Ground-state bootstrap of an anharmonic well in a magnetic field

A spinless particle of unit mass and charge moves in ℝ², with ħ = 1, in a uniform field B = 3 across the plane. H = ½(p − A)² + V, with A = ½B(−y, x) and
  V = 0.25(x² − 2)² + 0.5(y − x²/4)².
Bound the ground energy E₀ on both sides.

Bounds, including those on trial energies, are rounded outwards (lower ones down, upper ones up). Widths, growth factors and percentages come from the printed numbers, and keep two significant digits.

Expanded,
  H = 0.5p_x² + 0.5p_y² − 1.5xp_y + 1.5yp_x + 0.28125x⁴ − 0.25x²y + 0.125x² + 1.625y² + 1.
Means are averaged over the symmetry x → −x with complex conjugation. The equations of motion are
  i[H, x] = p_x + 1.5y
  i[H, y] = p_y − 1.5x
  i[H, p_x] = 1.5p_y − 1.125x³ + 0.5xy − 0.25x
  i[H, p_y] = −1.5p_x + 0.25x² − 3.25y
and stationarity gives
  O = x: ⟨p_x⟩ + 1.5⟨y⟩ = 0
  O = p_y: −1.5⟨p_x⟩ + 0.25⟨x²⟩ − 3.25⟨y⟩ = 0
  O = xy: ⟨xp_y⟩ + ⟨yp_x⟩ − 1.5⟨x²⟩ + 1.5⟨y²⟩ = 0
  O = xp_x: ⟨p_x²⟩ + 1.5⟨xp_y⟩ + 1.5⟨yp_x⟩ − 1.125⟨x⁴⟩ + 0.5⟨x²y⟩ − 0.25⟨x²⟩ = 0
  O = yp_y: ⟨p_y²⟩ − 1.5⟨xp_y⟩ − 1.5⟨yp_x⟩ + 0.25⟨x²y⟩ − 3.25⟨y²⟩ = 0
No operator lowers the ground energy, so ⟨O†[H, O]⟩ ≥ 0:
  O = x − iy: −⟨xp_y⟩ + ⟨yp_x⟩ + 1.5⟨x²⟩ + 1.5⟨y²⟩ + 1 ≥ 0
  O = p_x + ip_y: (−24⟨p_x²⟩ − 24⟨p_y²⟩ + 18⟨x³p_y⟩ + 4⟨x²p_x⟩ − 8⟨xyp_y⟩ + 4⟨xp_y⟩ − 52⟨yp_x⟩ + 27⟨x²⟩ − 4⟨y⟩ + 28)/16 ≥ 0
  O = p_x − ip_y: (24⟨p_x²⟩ + 24⟨p_y²⟩ − 18⟨x³p_y⟩ − 4⟨x²p_x⟩ + 8⟨xyp_y⟩ − 4⟨xp_y⟩ + 52⟨yp_x⟩ + 27⟨x²⟩ − 4⟨y⟩ + 28)/16 ≥ 0
  O = p_x − ix: (−16⟨p_x²⟩ + 24⟨xp_y⟩ − 24⟨yp_x⟩ − 18⟨x⁴⟩ + 8⟨x²y⟩ + 23⟨x²⟩ − 4⟨y⟩ + 10)/16 ≥ 0
  O = p_y − iy: −⟨p_y²⟩ + 1.5⟨xp_y⟩ − 1.5⟨yp_x⟩ + 0.25⟨x²y⟩ − 3.25⟨y²⟩ + 2.125 ≥ 0
Products of x and p are Weyl-ordered.

The lowest Landau level and V ≥ 0 give E₀ ≥ 1.5. With mixed moments, H equals 1.54 + v†Gv, where the positive pivots of G's Gaussian elimination show that it is a sum of squares:
  v = (ip_y, p_x, y, x², ix, 1), G = [0.5, 0.469, 0.872, −0.042, −0.75, 0; 0.469, 0.5, 0.75, 0, −0.718, 0; 0.872, 0.75, 1.625, −0.125, −1.29, 0; −0.042, 0, −0.125, 0.28125, 0.054, −0.503; −0.75, −0.718, −1.29, 0.054, 1.131, 0; 0, 0, 0, −0.503, 0, 1.05], pivots ≈ 0.50, 0.060, 0.027, 0.25, 0.0024, 0.036
So E₀ ≥ 1.54.

By themselves, squares O†O with O above weight 2 add nothing, since their leading terms can't cancel. They count in the rows that impose both ⟨O†O⟩ ≥ 0 and ⟨O†[H, O]⟩ ≥ 0. The weights are 1 for x and 2 for y and each momentum. The table has the least and greatest ⟨H⟩ that the constraints allow, for all O up to a weight, from exactly checked semidefinite duals. The width between them is relative to E₀ − min V ≈ 2.08.

constraints | free moments | lower | upper | width | seconds
squares only | 11 | 1.58 | none | — | 0.009
both, weight 2 | 5 | 1.58 | 2.31 | 0.35 | 0.03
both, weight 3 | 11 | 2.005 | 2.30 | 0.14 | 0.04
both, weight 4 | 19 | 2.0726 | 2.141 | 0.033 | 0.1
both, weight 5 | 34 | 2.07554 | 2.088 | 0.0060 | 0.5
both, weight 6 | 46 | 2.0763195 | 2.0785 | 0.0010 | 2
both, weight 7 | 74 | 2.07632711 | 2.07666 | 1.6×10⁻⁴ | 8
both, weight 8 | 90 | 2.07632756 | 2.07632758 | 9.6×10⁻⁹ | 33

A trial state with 46 oscillator states a mode gives E₀ ≤ 2.07632757. With constraints left out at weight 5, each bound's distance from the opposite end of the best interval, [2.07632756, 2.07632757], grows by the factor in brackets:

restriction | lower | upper
momenta appear in no product | 1.84 (×300) | 2.31 (×20)
no product of two momenta | 2.064 (×16) | 2.129 (×4.5)
no O above weight 2 mixes variables | 2.057 (×25) | 2.20 (×11)
⟨O†[H, O]⟩ ≥ 0 only to weight 4, stationarity kept | 2.0726 (×4.7) | 2.141 (×5.5)
⟨O†O⟩ only to weight 4 | 2.0747 (×2.1) | 2.100 (×2.0)

With ⟨H⟩ at most the trial state's energy, the constraints bound other means, beside uncertified values.

mean of | certified at weight 5 | an optimum with squares only
L = xp_y − yp_x | [2.152, 2.233] | 2.70
x² + y² | [1.957, 2.004] | 2.43
y | [0.3754, 0.3829] | 0.50
x² − y² | [1.046, 1.059] | 1.59
(x² + y²)² | [5.69, 5.87] | not fixed

The trial states (x + iy)ᵐ exp(−(x² + y²)/4v) have energies
  m = 0: 0.25/v + 1 + 1.75v + 0.84375v² ≤ 2.427 at v = 0.33
  m = 1: 0.5/v − 0.5 + 3.5v + 2.53125v² ≤ 2.442 at v = 0.31
At B = 0, weight 5 and a trial state put the ground energy in [1.226324, 1.226329], so the diamagnetic shift is in [0.84999856, 0.85000357]. Keeping the zero-field state adds B²⟨x² + y²⟩/8 ≈ 2.00, which is 140% above the shift's upper bound. In other fields, at weight 5:

B | E₀ | ⟨xp_y − yp_x⟩
1.5 | [1.5263, 1.5326] | [0.596, 0.646]
4.5 | [2.687, 2.706] | [3.69, 3.94]
6 | [3.348, 3.368] | [5.35, 5.59]